Counting the levels of a potential that changes its power

In the continuum in three dimensions, H = −∇² + V(r) (ħ = 1, mass ½), with V(r) = 4(1 + r²)^(3/2). For E = 70, 50 and 35, limit the number N(ℓ) of levels below E with angular momentum ℓ, and the total Σ(2ℓ + 1)N(ℓ).

Limits and their constants are rounded outwards to the digits shown (lower ones down, upper ones up), before being turned into whole counts. The tables' limits and the percentages come from the printed numbers.

In t = ln r, N(ℓ) counts the levels of −d²/dt² − q below −λ², where λ = ℓ + ½ and q = r²(E − V). At E = 70, q = 70r² − 4r²(1 + r²)^(3/2), which peaks at r ≈ 1.8 and vanishes at 2.40. As q ≤ 114.07 ≤ 11.5², only ℓ ≤ 10 can count (Hardy). Each nodal interval needs its own share of ∫q₊^p dt, where q₊ = max(q, 0) (Bargmann for p = 1, otherwise Glaser–Martin–Grosse–Thirring):
∫q₊ dt ≈ 107.35, times 1/2, gives N ≤ 53.68/λ
∫q₊² dt ≈ 8073.8, times 3/16, gives N ≤ 1514/λ³
∫q₊⁴ dt ≈ 7.1546×10⁷, times 945/8192, gives N ≤ 8254000/λ⁷
∫√q₊ dt ≈ 16.022, times 2/π, gives N ≤ 10.20, as V is monotonic (Calogero–Cohn)
Solvable wells in t, with y ∝ r^b, give both limits. Morse's c + A(2y − y²) has ⌈(√A − √(λ² − c))/|b| − ½⌉ levels. A negative count means none. Interval arithmetic proves:
(a) Aimed at ℓ = 7, y = (r/1.7)^(5/2) allows q ≥ −7.21 + 120(2y − y²), so N ≥ ⌈3.881 − 2√(λ² + 7.21)/5⌉.
(b) Aimed at ℓ = 0, y = (r/1.8)^(5/2) allows q ≥ 110(2y − y²), so N ≥ ⌈3.695 − 2λ/5⌉.
(c) Aimed at ℓ = 0, y = (r/1.8)² allows q ≤ 120(2y − y²), so N ≤ ⌈4.978 − λ/2⌉.
The table has the three integral limits that depend on λ, which are to be rounded down, and the lettered ones, which are to be rounded up. Then come the range that all the limits prove, Calogero and Cohn's included, and the true N from a validated node count.
ℓ | p=1 | p=2 | p=4 | (a) | (b) | (c) | proved | N
0 | 107.4 | 12200 | 1060000000 | 2.78 | 3.49 | 4.73 | 4–5 | 5
1 | 35.8 | 449 | 484000 | 2.65 | 3.09 | 4.23 | 4–5 | 4
2 | 21.5 | 96.9 | 13600 | 2.41 | 2.69 | 3.73 | 3–4 | 4
3 | 15.4 | 35.4 | 1290 | 2.11 | 2.29 | 3.23 | 3–4 | 3
4 | 11.93 | 16.7 | 221 | 1.78 | 1.89 | 2.73 | 2–3 | 3
5 | 9.76 | 9.10 | 54.3 | 1.43 | 1.49 | 2.23 | 2–3 | 2
6 | 8.26 | 5.52 | 16.9 | 1.06 | 1.09 | 1.73 | 2 | 2
7 | 7.16 | 3.59 | 6.19 | 0.69 | 0.69 | 1.23 | 1–2 | 1
8 | 6.32 | 2.47 | 2.58 | 0.31 | 0.29 | 0.73 | 1 | 1
9 | 5.66 | 1.77 | 1.19 | −0.07 | −0.11 | 0.23 | 0–1 | 1
10 | 5.12 | 1.31 | 0.59 | −0.46 | −0.51 | −0.27 | 0 | 0
The total, 184, is bracketed by 4 + 12 + 15 + 21 + 18 + 22 + 26 + 15 + 17 = 150 and 5 + 15 + 20 + 28 + 27 + 33 + 26 + 30 + 17 + 19 = 220. For ℓ ≤ 10, Bargmann alone allows 1131, and all the integrals 512. Numerically, as λ rises from ½, N drops at λ ≈ 1.20, 3.25, 5.33, 7.44 and 9.59. These have Σλ ≈ 26.81 and Σλ³ ≈ 1481, which are 50% and 98% of their Lieb–Thirring limits, 53.68 and 1514.

At E = 50, q = 50r² − 4r²(1 + r²)^(3/2), which peaks at r ≈ 1.5 and vanishes at 2.09. As q ≤ 59.87 ≤ 8.5², only ℓ ≤ 7 can count. The integrals are about 56.591, 2235.2, 5457300 and 11.647, so N ≤ 28.30/λ, 419.1/λ³, 629600/λ⁷ and 7.42.
(a) Aimed at ℓ = 0, y = (r/1.5)^(5/2) allows q ≥ 59(2y − y²), so N ≥ ⌈2.572 − 2λ/5⌉.
(b) Aimed at ℓ = 0, y = (r/1.5)² allows q ≤ 61(2y − y²), so N ≤ ⌈3.406 − λ/2⌉.
ℓ | p=1 | p=2 | p=4 | (a) | (b) | proved | N
0 | 56.6 | 3360 | 80600000 | 2.37 | 3.16 | 3–4 | 3
1 | 18.9 | 125 | 36900 | 1.97 | 2.66 | 2–3 | 3
2 | 11.4 | 26.9 | 1040 | 1.57 | 2.16 | 2–3 | 2
3 | 8.09 | 9.78 | 97.9 | 1.17 | 1.66 | 2 | 2
4 | 6.29 | 4.60 | 16.9 | 0.77 | 1.16 | 1–2 | 2
5 | 5.15 | 2.52 | 4.14 | 0.37 | 0.66 | 1 | 1
6 | 4.36 | 1.53 | 1.29 | −0.03 | 0.16 | 0–1 | 1
7 | 3.78 | 0.994 | 0.48 | −0.43 | −0.34 | 0 | 0
The total, 78, is bracketed by 3 + 6 + 10 + 14 + 9 + 11 = 53 and 4 + 9 + 15 + 14 + 18 + 11 + 13 = 84.

At E = 35, q = 35r² − 4r²(1 + r²)^(3/2), which peaks at r ≈ 1.3 and vanishes at 1.80. As q ≤ 29.34 ≤ 5.5², only ℓ ≤ 4 can count. The integrals are about 27.886, 540.19, 316870 and 8.1882, so N ≤ 13.95/λ, 101.3/λ³, 36560/λ⁷ and 5.22.
(a) Aimed at ℓ = 0, y = (r/1.3)^(5/2) allows q ≥ 29(2y − y²), so N ≥ ⌈1.654 − 2λ/5⌉.
(b) Aimed at ℓ = 0, y = (r/1.3)² allows q ≤ 30(2y − y²), so N ≤ ⌈2.239 − λ/2⌉.
ℓ | p=1 | p=2 | p=4 | (a) | (b) | proved | N
0 | 27.9 | 811 | 4680000 | 1.45 | 1.99 | 2 | 2
1 | 9.30 | 30.1 | 2140 | 1.05 | 1.49 | 2 | 2
2 | 5.58 | 6.49 | 59.9 | 0.65 | 0.99 | 1 | 1
3 | 3.99 | 2.37 | 5.69 | 0.25 | 0.49 | 1 | 1
4 | 3.10 | 1.12 | 0.98 | −0.15 | −0.01 | 0 | 0
The total is exactly 2 + 6 + 5 + 7 = 20.